An exciton in a polarizable monolayer in a magnetic field

The Rytova–Keldysh attraction with screening length r₀ = 5 is v = ∫₀^∞ e^(−t) dt/√(r² + 25t²). In excitonic units the relative motion in the continuum plane has H = −½∇² + V, with V = −v + 0.0002r² for equal masses and zero pseudomomentum in a field B = 0.04. Enclose E, the third level with angular momentum m = 0.

Bounds are rounded outwards (lower ones down, upper ones up), and coefficients so as to lower each tangent and raise the parabola. Gaps and percentages come from the printed numbers.

Near 0, v ≈ 0.2 ln(5.615/r) + 0.04r, and far out v ≈ 1/r − 25/r³. Since V ≥ −1/r, the Coulomb level with two nodes, n = 5/2, gives E ≥ −1²/(2·2.5²) = −2/25. V is convex in 1/r, so it lies above its tangent at r = 7.4, 0.0086 − 0.8156/r. Hence E ≥ 0.0086 − 0.8156²/(2·2.5²) ≥ −0.0447. V is concave in r², so it lies below the parabola −0.1011 + 0.0003822r² that touches at r = 13. Its frequency is ω = √0.0007644, so E ≤ −0.1011 + 5ω ≤ 0.0372.

Some values, each from the unrounded v:
r | r·v | V | tangent | parabola
0.4 | 0.217 | −0.543 | −2.03 | −0.101
1 | 0.379 | −0.379 | −0.807 | −0.101
3 | 0.637 | −0.210 | −0.263 | −0.0977
6 | 0.793 | −0.125 | −0.127 | −0.0873
9 | 0.865 | −0.0799 | −0.0820 | −0.0701
10 | 0.881 | −0.0681 | −0.0730 | −0.0629
20 | 0.955 | 0.0323 | −0.0322 | 0.0518
30 | 0.977 | 0.147 | −0.0186 | 0.243
60 | 0.993 | 0.703 | −0.00499 | 1.27

Temple's E ≥ ⟨H⟩ − variance/(ρ − ⟨H⟩) needs a floor ρ under all but three levels of m = 0. The tangent at r = 10, with n = 7/2, gives 0.0455 − 1.137²/(2·3.5²) ≥ −0.0073, which is below E. Counting nodes in a staircase below V gives ρ = 0.0537.

Lehmann's and Ritz's bounds from (1 + αr)exp(−αr), with a geometric sequence of α chosen afresh in each row. The moments (uncertified) are Ritz's, and the variance is that of the mixture with the highest Temple bound. Gaps are relative to the last ⟨v⟩.
functions | first α | ratio | ⟨r⟩ | ⟨v⟩ | variance | lower | upper | gap/⟨v⟩ | seconds, given the α
3 | 0.28 | 1.2 | 14.4 | 0.0871 | 8.6e-4 | −0.009 | 0.014 | 0.23 | 0.04
4 | 0.3 | 1.3 | 13.1 | 0.0939 | 4.5e-4 | −0.0021 | 0.0078 | 0.10 | 0.03
5 | 0.4 | 1.2 | 11.9 | 0.0997 | 1.2e-4 | 0.0024 | 0.0046 | 0.022 | 0.04
7 | 0.3 | 1.2 | 12.0 | 0.0985 | 4.4e-5 | 0.00347 | 0.00413 | 0.0067 | 0.05
10 | 0.2 | 1.2 | 11.9 | 0.0986 | 3.6e-5 | 0.00382 | 0.00400 | 0.0018 | 0.06
14 | 0.3 | 1.2 | 11.9 | 0.0986 | 1.3e-6 | 0.003961 | 0.003986 | 2.5e-4 | 0.1
19 | 0.3 | 1.2 | 11.9 | 0.0986 | 3.4e-7 | 0.0039816 | 0.0039859 | 4.4e-5 | 0.2

So 0.0039816 ≤ E ≤ 0.0039859. Half of the variance comes from r < 21 with three functions, and from r < 18 with 19. Relative to ⟨v⟩, the earlier lower bounds fall short of the best upper one by 85% (Coulomb) and 49% (tangent).

Varying B:
B | tangent | parabola | lower | upper
0.014 | −0.0558 | −0.0066 | −0.032212 | −0.032197
0.028 | −0.05069 | 0.0154 | −0.014734 | −0.014704
0.04 | −0.0447 | 0.0372 | 0.003981 | 0.003986
0.056 | −0.0346 | 0.0679 | 0.031865 | 0.031909
0.112 | 0.0095 | 0.185 | 0.14273 | 0.14284